Extending a lower bound as orbitals are added: 4 electrons in 6 orbitals of Sc(SH)O

Sc(SH)O, bent to 120°. Bond lengths in Å: Sc–O 1.62. We keep 4 electrons in 6 localized RHF/def2-SVP orbitals, and freeze the other 42. Filled in the mean field: 1 = σ(Sc–O), 2 = π(Sc–O). Empty: 3 = π*(Sc–O), 4 = σ*(Sc–O), 5 = d′(Sc), 6 = d(Sc).

Let a_p and b_p remove an up and a down electron from orbital p, and E_pq = a_p†a_q + b_p†b_q. Then H = Σ h_pq E_pq + ½ Σ (pq|rs) (E_pq E_rs − δ_qr E_ps) is defined by these rounded integrals, with h_pq = h_qp and (pq|rs) = (qp|rs) = (rs|pq). Any others are set to zero. That can drop small repulsion integrals, apart from their mean field, which we add to h. With that and the rounding, this H is only a model of the active space. Energies are in millihartree.
h11 = −2778, h22 = −2243, h33 = −1272, h44 = −1306, h55 = −1205, h66 = −1215, h14 = 377, h15 = −11, h23 = 265, h25 = −76, h34 = −68, h35 = 82, h45 = −6
(11|11) = 821, (11|22) = 626, (11|33) = 434, (11|44) = 499, (11|55) = 380, (11|66) = 379, (22|22) = 630, (22|33) = 380, (22|44) = 394, (22|55) = 317, (22|66) = 313, (33|33) = 468, (33|44) = 459, (33|55) = 456, (33|66) = 465, (44|44) = 511, (44|55) = 460, (44|66) = 466, (55|55) = 531, (55|66) = 519, (66|66) = 557
(12|12) = 65, (13|13) = 10, (14|14) = 115, (23|23) = 76, (24|24) = 12, (25|25) = 10, (34|34) = 14, (35|35) = 18, (36|36) = 17, (45|45) = 17, (46|46) = 16, (56|56) = 12
(11|14) = −148, (11|15) = 11, (11|23) = −81, (11|25) = 22, (11|34) = 13, (11|35) = −28, (22|14) = −125, (22|23) = −115, (22|25) = 32, (22|34) = 10, (22|35) = −26, (33|14) = 36, (33|23) = 32, (33|34) = 14, (33|35) = −14, (33|45) = 10, (44|14) = 27, (44|23) = 22, (44|25) = −8, (44|34) = 16, (44|35) = −19, (55|12) = 9, (55|14) = 69, (55|23) = 60, (55|25) = −22, (55|34) = 18, (55|35) = −12, (55|45) = 12, (66|14) = 75, (66|23) = 66, (66|25) = −20, (66|34) = 16, (66|35) = −8, (66|45) = 11
(12|13) = −12, (12|24) = −19, (12|34) = 14, (13|24) = 9, (14|23) = 75, (14|25) = −21, (23|25) = −20

We have numbered the empty orbitals roughly in order of falling occupation, from a preliminary diagonalization of the whole active space. We begin with orbitals 1 to 4, dropping every term of H that has another, and then bring back the others one at a time. H, E₀, the operators and the sums over orbitals always refer to the orbitals kept so far.

E₀ is the lowest energy of this finite-basis H for 4 electrons with total spin 0. ⟨H⟩ is linear in the moments γ_pq = ⟨E_pq⟩ and Γ(pq|rs) = ⟨E_pq E_rs⟩ − δ_qr γ_ps, the spin-free one- and two-electron reduced density matrices (RDMs). As H is real, we can take the state to be real, with γ_pq = γ_qp and Γ(pq|rs) = Γ(rs|pq) = Γ(qp|sr). Minimizing ⟨H⟩ over all values of the moments that meet a chosen set of necessary conditions is a semidefinite program, and gives a lower bound (the variational 2-RDM method, or bootstrap).

Our operators are the excitations E_pq, the triplet excitations M_pq = √6 b_p†a_q, the singlet pairs S_pq = b_q a_p + b_p a_q, the triplet pairs T_pq = √6 a_q a_p, the hole pairs S† and T†, and c_p = √2 a_p and c†. The square roots only clear fractions. Averaging a state over all directions of its spin leaves γ and Γ unchanged, so we always do so, for trial states too. Then γ and Γ determine the averages of our operators' products. Normal ordering gives
⟨E_pq†E_rs⟩ = δ_pr γ_qs + Γ(qp|rs)
⟨M_pq†M_rs⟩ = 3δ_pr γ_qs − Γ(qp|rs) − 2Γ(qs|rp)
⟨S_pq†S_rs⟩ = Γ(pr|qs) + Γ(ps|qr)
For holes, add 2δ_pq w_rs + 2δ_rs w_pq − δ_ps w_rq − δ_rq w_ps to each Γ(pq|rs), where w = δ − γ.

The N-representability conditions that we impose are:
- Sum rules, two for the number of electrons and one for the total spin: Σ γ_pp = 4, Σ_r Γ(pq|rr) = 3γ_pq and Σ_r Γ(pr|rq) = 0.
- Box bounds: 0 ≤ γ_pp ≤ 2, 0 ≤ Γ(pp|qq) ≤ 4, and any other γ is within ±1 and Γ within ±2.
- ⟨A†A⟩ ≥ 0 for each single operator A above.
- The square O†O has ⟨O†O⟩ ≥ 0 for every real combination O of the operators in a chosen basis, so that their moment matrix ⟨A†B⟩ is positive semidefinite. It has a block for each type of operator, and the constant 1 counts as type E. Complete blocks give the P (S, T), Q (S†, T†) and G (E, M) conditions.

This H is small enough to diagonalize, so we do that first. To make a trial state, we take the main kets of the exact lowest state, and optimize and round their amplitudes. This trial state, which we don't normalize, gives an upper bound. In its kets, pq creates the singlet pair a_p†b_q† + a_q†b_p†, and pp creates a_p†b_p†.
ψ = 500|11 22⟩ − 36|11 33⟩ − 30|22 44⟩ − 23|14 23⟩ + 20|11 23⟩ + 8|14 22⟩ + 7|14 33⟩ + 6|23 44⟩ − 4|11 44⟩ + 3|12 34⟩ − 2|22 33⟩ + |11 24⟩
Its energy is U ≈ −6243.561, and its correlation energy, counted from its first ket, is 27. The orbitals hold 1.98, 1.98, 0.02 and 0.02 electrons. By the gap we mean U minus the lower bound, and by a gain or loss a rise or fall of the lower bound. We also solve with complete blocks beforehand, and use that bound and E₀ to judge our progress and decide when to stop.

We start with an empty basis. The bound is then −10305.

At each step we look for single operators or small groups that would rule out the current minimizer, and shortlist them, mainly by cheap estimates that use ψ. We try each candidate by solving again, and keep the one that raises the bound most per operator. Those that we show or work through are picked afterwards: the winner, and a sample that favours large gains and violations. Choices are made before rounding, and ties or very near ties are broken arbitrarily. Gains, losses and computed bounds follow from the rounded gaps, so a very small gain or loss shows as zero. Moments, matrix entries, weights and other diagnostics are each rounded from unrounded values, so they can disagree in the last digits, or show as zero when small. Numbers are computed in floating point unless they are called proved. Proved bounds are rounded outwards, and the windows between them come from the printed numbers, as do percentages. By the minimizer we mean the optimal moments, taken near their analytic centre if they aren't unique.

In tables, O combines the new operators, and perhaps some already in the basis, so that its square has a negative average at the minimizer.

Step 1. The gap is 4061. We try 22 candidates, and show 8.
The off-diagonal moments that lower the minimizer's energy most, relative to ψ, are γ14 = −1 (0.02 in ψ; coefficient 754 in ⟨H⟩, counting every term with this moment), Γ(11|14) = 2 (0.02 in ψ; coefficient −296 in ⟨H⟩), γ23 = −1 (0.07 in ψ; coefficient 530 in ⟨H⟩) and Γ(22|23) = 2 (0.07 in ψ; coefficient −230 in ⟨H⟩).
add | O | ⟨O†O⟩ | in ψ | gain
E14, E23, E32, E33 | E33 + 0.9 E14 + 0.9 E23 + 0.8 E32 | −20 | 1.0 | 1894
E14, E32, E33 | E33 + 0.9 E14 + 0.8 E32 | −10 | 1.1 | 1317
E23, E33 | E23 + E33 | −4.0 | 0.05 | 514
M11, M14 | M11 + M14 | −18 | <0.1 | 138
M13, M43 | M13 − M43 | −12 | <0.1 | 474
M22, M23 | M22 + M23 | −18 | <0.1 | 204
M23, M33 | M23 − M33 | −12 | <0.1 | 514
S14, S44 | S14 + S44 | −8.0 | 0.02 | 685
We keep E14, E23, E32 and E33.

The dual solution is a certificate: it writes ⟨H⟩ as the bound plus nonnegative terms, such as weighted squares. A term's slack is its value in ψ, so the slacks add up to the gap and show where the bound, or ψ, falls short. In a tight certificate, an operator's square can therefore have a large weight only if the operator nearly annihilates ψ. A certificate's split into squares isn't unique, so squares that we quote in different places can come from different splits.

Step 2. The gap is 2167. We try 22 candidates, and show 10.
Terms with most slack, taking at most one from each block: 319(2 + Γ(14|44)) has 637; 205(2 + Γ(23|44)) has 409; 115(2 + Γ(14|14)) has 217.
(a) The minimizer has Γ(34|44) = −2 (0.00 in ψ; coefficient 32 in ⟨H⟩), γ34 = 1 (0.00 in ψ; coefficient −136 in ⟨H⟩), γ33 = 0.11, γ44 = 0.04, Γ(33|44) = 0, Γ(34|43) = 0 and Γ(44|44) = 0. For O = M43 − M44,
⟨O†O⟩ = [3γ33 − 2Γ(33|44) − Γ(34|43)] + [3γ44 − 3Γ(44|44)] − 2[3γ34 − 3Γ(34|44)] = 0.33 + 0.12 − 18.00 = −17.55, against 0.1 in ψ.
Adding M43 and M44 would constrain γ34 and Γ(34|44), whose box-bound terms have slack 52 + 8 = 60. They gain 12. The new minimizer satisfies this square mainly by moving Γ(34|44) from −2 to 0.93.
(b) The minimizer has Γ(24|43) = −2 (0.00 in ψ; coefficient 0 in ⟨H⟩), Γ(23|44) = −2 (−0.01 in ψ; coefficient 44 in ⟨H⟩), Γ(22|33) = 0.11 and Γ(23|32) = 0.11. For O = M23 − M44,
⟨O†O⟩ = [3γ33 − 2Γ(22|33) − Γ(23|32)] + [3γ44 − 3Γ(44|44)] + 2[Γ(23|44) + 2Γ(24|43)] = 0.00 + 0.12 − 12.00 = −11.88, against 0.1 in ψ.
Adding M23 and M44 would constrain Γ(23|44) and Γ(24|43), whose box-bound terms have slack 409 + 48 = 457. They gain 117.
(c) The minimizer has Γ(14|44) = −2 (0.00 in ψ; coefficient 54 in ⟨H⟩) and Γ(14|41) = 0.04. For O = E14 + E44,
⟨O†O⟩ = [γ44 + Γ(14|41)] + [γ44 + Γ(44|44)] + 2Γ(14|44) = 0.08 + 0.04 − 4.00 = −3.88, against 0.05 in ψ.
Adding E44 would constrain Γ(14|44) and Γ(23|44), whose box-bound terms have slack 637 + 409 = 1046. It gains 1095.
Gains from other candidates: E24 → 0; E43 → 4; M11 and M14 → 97; M14, M43 and M44 → 696; M14 and M44 → 684; S14 and S44 → 683; S24† and S34† → 171.
We keep E44, which counts the electrons in σ*(Sc–O). The new certificate has E44 in the square of E14 + 0.49 E33 + 0.49 E44 + 0.36 E23 + …, with weight 351.

Steps 3 to 15, showing only what we keep:
step | gap | add | O | ⟨O†O⟩ | in ψ | gain
3 | 1072 | E41 | E14 + 0.6 E41 | −1.6 | 0.61 | 214
4 | 858 | S11†, S14†, S22†, S23† | S11† − S14† + S22† − S23† | −44 | <0.1 | 390
5 | 468 | 1 | E23 + 0.6 E32 − 0.8 | −1.5 | 1.1 | 63
6 | 405 | E34 | E34 + E44 | −3.9 | 0.04 | 56
7 | 349 | E31 | E34 + 0.6 E31 | −1.6 | 0.75 | 64
8 | 284.5 | E21 | E21 + E34 | −3.9 | <0.01 | 94.4
9 | 190.1 | E43 | E34 + E43 | −3.9 | 0.04 | 55.7
10 | 134.4 | E24 | E24 + 0.6 E31 | −1.7 | 0.80 | 55.5
11 | 78.9 | S44† | S22† + 0.6 S44† | −3.4 | 1.4 | 28.4
12 | 50.5 | S33† | S11† + 0.6 S33† | −3.4 | 1.4 | 25.4
13 | 25.05 | E11 | E34 + E43 + 0.7 E11 | −3.3 | 2.0 | 12.73
14 | 12.32 | E13 | E13 − 0.9 E33 | −0.43 | 0.032 | 1.93
15 | 10.39 | S12†, S34† | S12† + 0.2 S34† | −0.073 | 0.041 | 6.69

With 22 operators added, the gap is 3.70. We stop here to keep the program small. We try removing each operator in turn, but drop none.

The sum-of-squares certificate for the conditions that we chose, rounded to rational numbers and verified in exact arithmetic, proves E₀ ≥ −6247.27.

With the trial state, we have proved −6247.27 ≤ E₀ ≤ −6243.56, a window of 3.71, or 14% of ψ's correlation energy. Our earlier diagonalization gave E₀ ≈ −6243.61, so the lower bound is off by 3.66 and the upper by 0.05.

Now bring back orbital 5, d′(Sc). That can lower E₀, so the last lower bound need not hold.

As before, we first diagonalize H, solve with complete blocks, and make a trial state:
ψ = 200|11 22⟩ − 15|11 33⟩ − 12|22 44⟩ − 9|14 23⟩ + 8|11 23⟩ − 5|11 25⟩ + 4|11 35⟩ + 3|14 22⟩ + 3|14 25⟩ + 3|14 33⟩ + 2|23 44⟩ + |12 34⟩ − |14 35⟩
Its energy is U ≈ −6245.478, and its correlation energy, counted from its first ket, is 28. The orbitals hold 1.98, 1.97, 0.02, 0.02 and 0.00 electrons, each rounded separately.

With the basis that we have, the bound is −8259.

No operator in the basis acts on the new orbital yet. So for as long as box bounds account for over 30% of the gap, we try whole classes of operators that do, and keep the class that gains most per operator if it closes at least a fifth of the gap. The gap is 2014.
Terms with most slack: 388(2 + Γ(14|55)) has 775; 88(2 − Γ(25|55)) has 176.
Off the diagonal, the energy is lowered most by Γ(14|22) = 1.96 (0.04 in ψ; coefficient −250 in ⟨H⟩), Γ(14|55) = −2 (0.00 in ψ; coefficient 138 in ⟨H⟩), γ35 = −1 (−0.01 in ψ; coefficient 164 in ⟨H⟩) and γ25 = 1 (−0.05 in ψ; coefficient −152 in ⟨H⟩).
add | gain
E15, E25, E35, E45 | 777
E15, E25, E35, E45, E51, E52, E53, E54, E55 | 2006
E51, E52, E53, E54 | 631
M15, M25, M35, M45 | 736
M15, M25, M35, M45, M51, M52, M53, M54, M55 | 1153
M51, M52, M53, M54 | 85
S15, S25, S35, S45, S55 | 694
S15†, S25†, S35†, S45†, S55† | 730
T15, T25, T35, T45 | 390
T15†, T25†, T35†, T45† | 6
We keep E15, E25, E35, E45, E51, E52, E53, E54 and E55.

If a square averages to −v at the minimizer, forcing it up to zero should raise the bound by about kv²/2, where k is its stiffness. A new operator often gains more than that, since it allows other squares too. One extra solve gives the stiffness of every square: 1/k = gᵀ(∇²Φ)⁻¹g, where g is the gradient of that average with respect to the independent moments, and Φ = −μ Σ log det is the interior-point solver's barrier, summed over the blocks and scalar inequalities, at the central path's point with μ = gap/200. These estimates can be a poor guide, so we leave them out at steps where box bounds account for much of the gap.

Step 1. The gap is 8.03. We try 22 candidates, and show 8.
Terms with most slack: the square of E14 + 0.78 E23 + 0.76 E55 + 0.63 E33 + … with weight 150 has 2.7; the square of S11† + 0.94 S22† − 0.39 S14† − 0.34 S23† + … with weight 70 has 0.7; the square of M14 with weight 27 has 0.6.
(a) The minimizer has Γ(11|22) = 3.88 (3.92 in ψ) and Γ(12|24) = −0.004 (−0.022 in ψ; coefficient −38 in ⟨H⟩). For A = S12† and B = S24†,
⟨A†A⟩ = 2 − γ11 − γ22 + Γ(11|22) + Γ(12|21) = 0.006
⟨A†B⟩ = −γ14 + Γ(12|24) + Γ(14|22) = 0.036, ⟨B†B⟩ = 2 − γ22 − γ44 + Γ(22|44) + Γ(24|42) = 0.023
So O = A − 0.8B has ⟨O†O⟩ = −0.037, against 0.0071 in ψ.
Adding S24† would give the enlarged matrix the lowest eigenvalue −0.024, whose eigenvector's square has stiffness 2800, which suggests a gain of 0.81. It gains 2.00.
(b) The minimizer has Γ(14|32) = 0.047 (0.029 in ψ; coefficient 150 in ⟨H⟩), Γ(11|33) = 0.035, Γ(12|34) = −0.016, Γ(13|31) = −0.029, Γ(22|44) = 0.016 and Γ(24|42) = −0.016. For O = S24 − 0.9 S13,
⟨O†O⟩ = [Γ(22|44) + Γ(24|42)] + 0.81[Γ(11|33) + Γ(13|31)] − 1.8[Γ(12|34) + Γ(14|32)] = 0.000 + 0.005 − 0.056 = −0.051, against 0.0035 in ψ.
Adding S13 and S24 would give eigenvalue −0.028 and stiffness 1900, so we expect 0.74. They gain 1.44.
(c) The minimizer has Γ(22|22) = 1.926 (1.958 in ψ) and Γ(23|25) = 0.11 (0.04 in ψ; coefficient −40 in ⟨H⟩). For A = S22†, B = S33† and C = S35†,
⟨A†A⟩ = 4 − 4γ22 + 2Γ(22|22) = 0.038
⟨A†B⟩ = 2Γ(23|23) = −0.338, ⟨B†B⟩ = 4 − 4γ33 + 2Γ(33|33) = 3.88
⟨A†C⟩ = 2Γ(23|25) = 0.214, ⟨B†C⟩ = −2γ35 + 2Γ(33|35) = 0.03, ⟨C†C⟩ = 2 − γ33 − γ55 + Γ(33|55) + Γ(35|53) = 1.97
So O = A + 0.1B − 0.1C has ⟨O†O⟩ = −0.015, against 0.012 in ψ.
Adding S35† would give eigenvalue −0.019 and stiffness 1200, so we expect 0.22. It gains 0.70.
Gains from other candidates: M11, M23 and M32 → 1.29; M11 and M44 → 1.58; M14 and M41 → 2.04; S13† → 1.05; S15† → 0.12.
We keep S24†, which puts a singlet pair into π(Sc–O) and σ*(Sc–O). Since S24† puts an electron into the nearly full π(Sc–O), it nearly annihilates ψ, and its square averages to only 0.021 there. The new certificate has S24† in the square of S12† − 0.24 S24† + 0.04 S34† + …, with weight 282, and its cross terms with S24† supply −135 of the coefficient −250 of Γ(14|22) in ⟨H⟩.

Step 2. The gap is 6.03. We try 22 candidates, and show 12.
Slack in each block or other part of the certificate, leaving out any that rounds to zero: box bounds 0.2, single operators 1.2, E 3.9, S† 0.7.
(a) The minimizer has Γ(14|32) = 0.042 (0.029 in ψ; coefficient 150 in ⟨H⟩) and Γ(12|34) = −0.008 (−0.017 in ψ; coefficient 28 in ⟨H⟩). For A = S13† and B = S24†,
⟨A†A⟩ = 2 − γ11 − γ33 + Γ(11|33) + Γ(13|31) = 0
⟨A†B⟩ = Γ(12|34) + Γ(14|32) = 0.034, ⟨B†B⟩ = 2 − γ22 − γ44 + Γ(22|44) + Γ(24|42) = 0.02
So O = A − 0.7B has ⟨O†O⟩ = −0.038, against 0.0044 in ψ.
Adding S13† would give eigenvalue −0.033 and stiffness 670, so we expect 0.36. It gains 1.11.
(b) The minimizer has Γ(44|44) = 0 (0.007 in ψ), Γ(14|14) = −0.152 (−0.12 in ψ; coefficient 115 in ⟨H⟩) and Γ(11|11) = 1.97. For O = S44 + 0.1 S11,
⟨O†O⟩ = 2Γ(44|44) + 0.02Γ(11|11) + 0.4Γ(14|14) = 0.000 + 0.039 − 0.061 = −0.022, against 0.0081 in ψ.
Adding S11 and S44 would give eigenvalue −0.023 and stiffness 2900, so we expect 0.77. They gain 0.41.
(c) The minimizer has Γ(14|52) = −0.025 (−0.009 in ψ; coefficient −42 in ⟨H⟩) and γ55 = 0.015 (0.003 in ψ). For A = S15† and B = S24†,
⟨A†A⟩ = 2 − γ11 − γ55 + Γ(11|55) + Γ(15|51) = 0.006
⟨A†B⟩ = Γ(12|54) + Γ(14|52) = −0.028, ⟨B†B⟩ = 2 − γ22 − γ44 + Γ(22|44) + Γ(24|42) = 0.023
So O = A + 0.7B has ⟨O†O⟩ = −0.022, against 0.022 in ψ.
Adding S15† would give eigenvalue −0.023 and stiffness 12, so we expect less than 0.01. It gains 0.24.
Gains from other candidates: E42 → 0.55; M12 and M45 → 0.36; M14 and M41 → 1.58; M21, M34 and M54 → 0.92; S13 and S24 → 1.16; S15 and S24 → 0.43; S22 and S33 → 0.30; S25† → 0.70; S35† → 0.76.
We keep S13†, which puts a singlet pair into σ(Sc–O) and π*(Sc–O). Since S13† puts an electron into the nearly full σ(Sc–O), it nearly annihilates ψ, and its square averages to only 0.012 there. The new certificate has S13† in the square of S13† − 0.49 S24† − 0.47 S12† + 0.05 S14† + …, with weight 42, and its cross terms with S13† supply −40 of the coefficient −162 of Γ(11|23) in ⟨H⟩.

Step 3. The gap is 4.92. We try 22 candidates, and show 10.
Terms with most slack: the square of E23 + 0.91 E14 + 0.8 E55 − 0.67 E25 + … with weight 90 has 1.9; the square of S22† + 0.66 S11† − 0.39 S23† − 0.24 S14† + … with weight 98 has 0.5.
Off the diagonal, the energy is lowered most by Γ(23|25) = 0.11 (0.04 in ψ; coefficient −40 in ⟨H⟩), Γ(14|14) = −0.137 (−0.115 in ψ; coefficient 115 in ⟨H⟩), Γ(14|23) = −0.193 (−0.182 in ψ; coefficient 150 in ⟨H⟩) and γ23 = 0.0615 (0.0642 in ψ; coefficient 530 in ⟨H⟩).
add | lowest eigenvector of the enlarged matrix | eigenvalue −v | eigenvector's square in ψ | k | kv²/2 | gain
E12 | 0.7 E12 + 0.4 E34 + 0.4 E43 + 0.3 E21 + … | −0.020 | 0.0016 | 2300 | 0.46 | 0.87
E42 | 0.9 E13 − 0.4 E24 + 0.1 E21 − 0.05 E42 + … | −0.0042 | 0.0022 | 23000 | 0.20 | 0.44
M12, M45 | 0.7 M45 − 0.7 M12 | −0.031 | 0.0077 | 680 | 0.33 | 0.50
M14, M41 | M14 − 0.07 M41 | −0.022 | 0.0028 | 2500 | 0.61 | 0.83
S22, S33 | S33 + 0.08 S22 | −0.025 | 0.0022 | 2100 | 0.66 | 0.38
S22, S33, S35 | 0.9 S33 − 0.5 S35 + 0.1 S22 | −0.033 | 0.0042 | 1100 | 0.60 | 0.62
S15† | 0.7 S15† + 0.5 S24† − 0.4 S13† + 0.1 S12† + … | −0.028 | 0.0076 | 580 | 0.23 | 0.73
S25† | 0.8 S22† + 0.5 S25† − 0.1 S24† − 0.1 S23† + … | −0.024 | 0.0076 | 830 | 0.24 | 0.57
S25†, S35† | 0.9 S22† + 0.4 S25† − 0.09 S35† − 0.08 S24† + … | −0.037 | 0.014 | 810 | 0.55 | 1.42
S35† | S22† − 0.2 S23† − 0.1 S35† + 0.07 S33† + … | −0.021 | 0.013 | 1100 | 0.24 | 0.78
We keep E12, which moves an electron from π(Sc–O) to σ(Sc–O).

Steps 4 to 9, showing only what we keep:
step | gap | add | O | ⟨O†O⟩ | in ψ | gain
4 | 4.05 | S35† | S22† + 0.1 S33† − 0.1 S35† | −0.015 | 0.012 | 0.75
5 | 3.30 | S25† | S22† + 0.7 S25† + 0.1 S33† | −0.018 | 0.017 | 0.51
6 | 2.791 | E42 | E13 − 0.05 E42 | −0.0032 | 0.0011 | 0.459
7 | 2.332 | S15† | S13† − S15† − 0.8 S24† | −0.030 | 0.012 | 0.350
8 | 1.982 | S55† | S22† − 0.4 S23† + 0.07 S33† + 0.05 S55† | −0.0059 | 0.012 | 0.280
9 | 1.702 | S45† | S12† − 0.3 S13† + 0.06 S34† − 0.04 S45† | −0.0023 | 0.0017 | 0.245

With 18 operators added, the gap is 1.457. We stop here, and accept this gap against the 0.618 that complete blocks would leave. We try removing each operator in turn, but drop none.

The sum-of-squares certificate for the conditions that we chose, rounded to rational numbers and verified in exact arithmetic, proves E₀ ≥ −6246.935.

With the trial state, we have proved −6246.935 ≤ E₀ ≤ −6245.477, a window of 1.458, or 5.2% of ψ's correlation energy. Our earlier diagonalization gave E₀ ≈ −6245.909, so the lower bound is off by 1.026 and the upper by 0.432.

Now bring back orbital 6, d(Sc).

As before, we first diagonalize H, solve with complete blocks, and make a trial state:
ψ = 200|11 22⟩ − 15|11 33⟩ − 12|22 44⟩ − 9|14 23⟩ + 8|11 23⟩ − 5|11 25⟩ + 5|11 35⟩ + 3|14 22⟩ + 3|14 25⟩ + 3|14 33⟩ − 2|11 55⟩ + 2|23 44⟩ + |12 34⟩ − |14 35⟩
Its energy is U ≈ −6245.586, and its correlation energy, counted from its first ket, is 29. The orbitals hold 1.98, 1.97, 0.03, 0.02, 0.00 and 0.00 electrons.

With the basis that we have, the bound is −6676.

The gap is 430.
Off the diagonal, the energy is lowered most by Γ(14|22) = 1.73 (0.04 in ψ; coefficient −250 in ⟨H⟩), Γ(14|66) = −2 (0.00 in ψ; coefficient 150 in ⟨H⟩) and γ14 = −0.27 (0.01 in ψ; coefficient 754 in ⟨H⟩).
add | gain
E16, E26, E36, E46, E56 | 176
E16, E26, E36, E46, E56, E61, E62, E63, E64, E65, E66 | 428
E61, E62, E63, E64, E65 | 9
M16, M26, M36, M46, M56 | 229
M16, M26, M36, M46, M56, M61, M62, M63, M64, M65, M66 | 327
M61, M62, M63, M64, M65 | 22
S16, S26, S36, S46, S56, S66 | 82
S16†, S26†, S36†, S46†, S56†, S66† | 68
T16, T26, T36, T46, T56 | 333
T16†, T26†, T36†, T46†, T56† | 49
We keep T16, T26, T36, T46 and T56.

The gap is 96.5.
Slack by part: box bounds 90, single operators 1, E 5, S† 1.
Terms with most slack: 17(2 + Γ(36|36)) has 34; 16(2 + Γ(46|46)) has 32.
Off the diagonal, the energy is lowered most by Γ(36|36) = −2 (0.00 in ψ; coefficient 17 in ⟨H⟩), Γ(46|46) = −2 (0.00 in ψ; coefficient 16 in ⟨H⟩), Γ(56|56) = −2 (0.00 in ψ; coefficient 12 in ⟨H⟩) and Γ(22|23) = 0.15 (0.07 in ψ; coefficient −230 in ⟨H⟩).
add | gain
E16, E26, E36, E46, E56 | 0.5
E16, E26, E36, E46, E56, E61, E62, E63, E64, E65, E66 | 95.0
E61, E62, E63, E64, E65 | 0.4
M16, M26, M36, M46, M56 | 1.4
M16, M26, M36, M46, M56, M61, M62, M63, M64, M65, M66 | 90.4
M61, M62, M63, M64, M65 | 0.1
S16, S26, S36, S46, S56, S66 | 3.4
S16†, S26†, S36†, S46†, S56†, S66† | 39.2
T16†, T26†, T36†, T46†, T56† | 0.0
We keep E16, E26, E36, E46, E56, E61, E62, E63, E64, E65 and E66.

Step 1. The gap is 1.508. We try 12 candidates, and show 8.
Terms with most slack: the square of E14 + 0.62 E23 + 0.45 E55 + 0.45 E66 + … with weight 226 has 0.28; the square of S22† + 0.92 S11† + 0.42 S12† − 0.36 S23† + … with weight 78 has 0.22.
(a) The minimizer has Γ(35|35) = −0.017 (0.001 in ψ; coefficient 18 in ⟨H⟩), Γ(33|33) = 0 (0.012 in ψ), Γ(36|36) = −0.009 (0.000 in ψ; coefficient 17 in ⟨H⟩), Γ(22|22) = 1.95, Γ(23|23) = −0.16, Γ(25|25) = −0.03, Γ(26|26) = −0.03, Γ(55|55) = 0, Γ(56|56) = −0.004 and Γ(66|66) = 0. For O = S33 + 0.7 S55 + 0.5 S66 + 0.1 S22,
⟨O†O⟩ = 2Γ(33|33) + 0.98Γ(55|55) + 0.5Γ(66|66) + 0.02Γ(22|22) + 2.8Γ(35|35) + 2Γ(36|36) + 0.4Γ(23|23) + 1.4Γ(56|56) + 0.28Γ(25|25) + 0.2Γ(26|26) = 0.039 (diagonal) − 0.150 (cross terms) = −0.111, against 0.004 in ψ.
Adding S22, S33, S55 and S66 would give eigenvalue −0.062 and stiffness 180, so we expect 0.35. They gain 0.376.
(b) For O = S33 + S55,
⟨O†O⟩ = 2Γ(33|33) + 2Γ(55|55) + 4Γ(35|35) = 0.000 + 0.000 − 0.068 = −0.068, against 0.030 in ψ.
Adding S33 and S55 would give eigenvalue −0.034 and stiffness 350, so we expect 0.20. They gain 0.140.
(c) The minimizer has Γ(11|44) = 0.0134 (0.0107 in ψ) and Γ(14|14) = −0.126 (−0.115 in ψ; coefficient 115 in ⟨H⟩). For A = M14 and B = M41,
⟨A†A⟩ = 3γ44 − 2Γ(11|44) − Γ(14|41) = 0.013
⟨A†B⟩ = −3Γ(14|14) = 0.38, ⟨B†B⟩ = 3γ11 − 2Γ(11|44) − Γ(14|41) = 5.90
So O = A − 0.06B has ⟨O†O⟩ = −0.011, against 0.0021 in ψ.
Adding M14 and M41 would give eigenvalue −0.011 and stiffness 3600, so we expect 0.22. They gain 0.140.
Gains from other candidates: M22, M23 and M32 → 0.177; S11 and S44 → 0.162; S22 and S33 → 0.183; S22, S33 and S55 → 0.276; S33 and S66 → 0.109.
We keep S22, S33, S55 and S66. To see why S33 and S22 go together, note that S33|11 33⟩ = S22|11 22⟩. These kets have amplitudes −15 and 200 in ψ, so they cancel in S33 + 0.075 S22. Its square averages to 0.0021 in ψ, against 0.024 for S33 alone. The new certificate has S22 in the square of S33 + 0.74 S55 + 0.66 S66 + 0.08 S22, with weight 5.4.

With 20 operators added, the gap is 1.132. We stop here, and accept this gap against the 0.513 that complete blocks would leave. We try removing each operator in turn, and drop E16, E56, E61, E62, E63, E65, T16 and T26, which add little. The gap is then 1.180.

The sum-of-squares certificate for the conditions that we chose, rounded to rational numbers and verified in exact arithmetic, proves E₀ ≥ −6246.767. These are some of its main squares:
weight | operator | slack
345 | E14 + 0.41 E66 + 0.39 E55 − 0.36 + … | 0.20
305 | S12† − 0.15 S24† − 0.15 S13† + 0.05 S34† + … | 0.05
207 | S11† − 0.29 S14† + 0.07 S22† + 0.06 S44† + … | 0.08
136 | E23 − 0.29 E11 + 0.17 E66 + 0.48 + … | 0.08
120 | S22† − 0.37 S23† + 0.1 S25† + 0.06 S33† + … | 0.12
Note that S12†|14 23⟩ = S34†|11 22⟩ and S12†|12 34⟩ = −2 S34†|11 22⟩. In ψ, |14 23⟩, |12 34⟩ and |11 22⟩ have amplitudes −9, 1 and 200, so they cancel in S12† + 0.055 S34†. Its square averages to 0.0014 in ψ, against 0.0071 for S12† alone.

With the trial state, we have proved −6246.767 ≤ E₀ ≤ −6245.586, a window of 1.181, or 4.1% of ψ's correlation energy. Our earlier diagonalization gave E₀ ≈ −6245.912, so the lower bound is off by 0.855 and the upper by 0.326.

Here is a summary, with the gaps that complete blocks would leave, alone and with the T1 and T2 conditions (⟨O†O + OO†⟩ ≥ 0 for every cubic O):
orbitals | operators kept | gap | with P, Q and G | with T1 and T2 too
4 | 22 | 3.70 | 0.216 | 0.055
5 | 40 | 1.457 | 0.618 | 0.440
6 | 52 | 1.180 | 0.513 | 0.334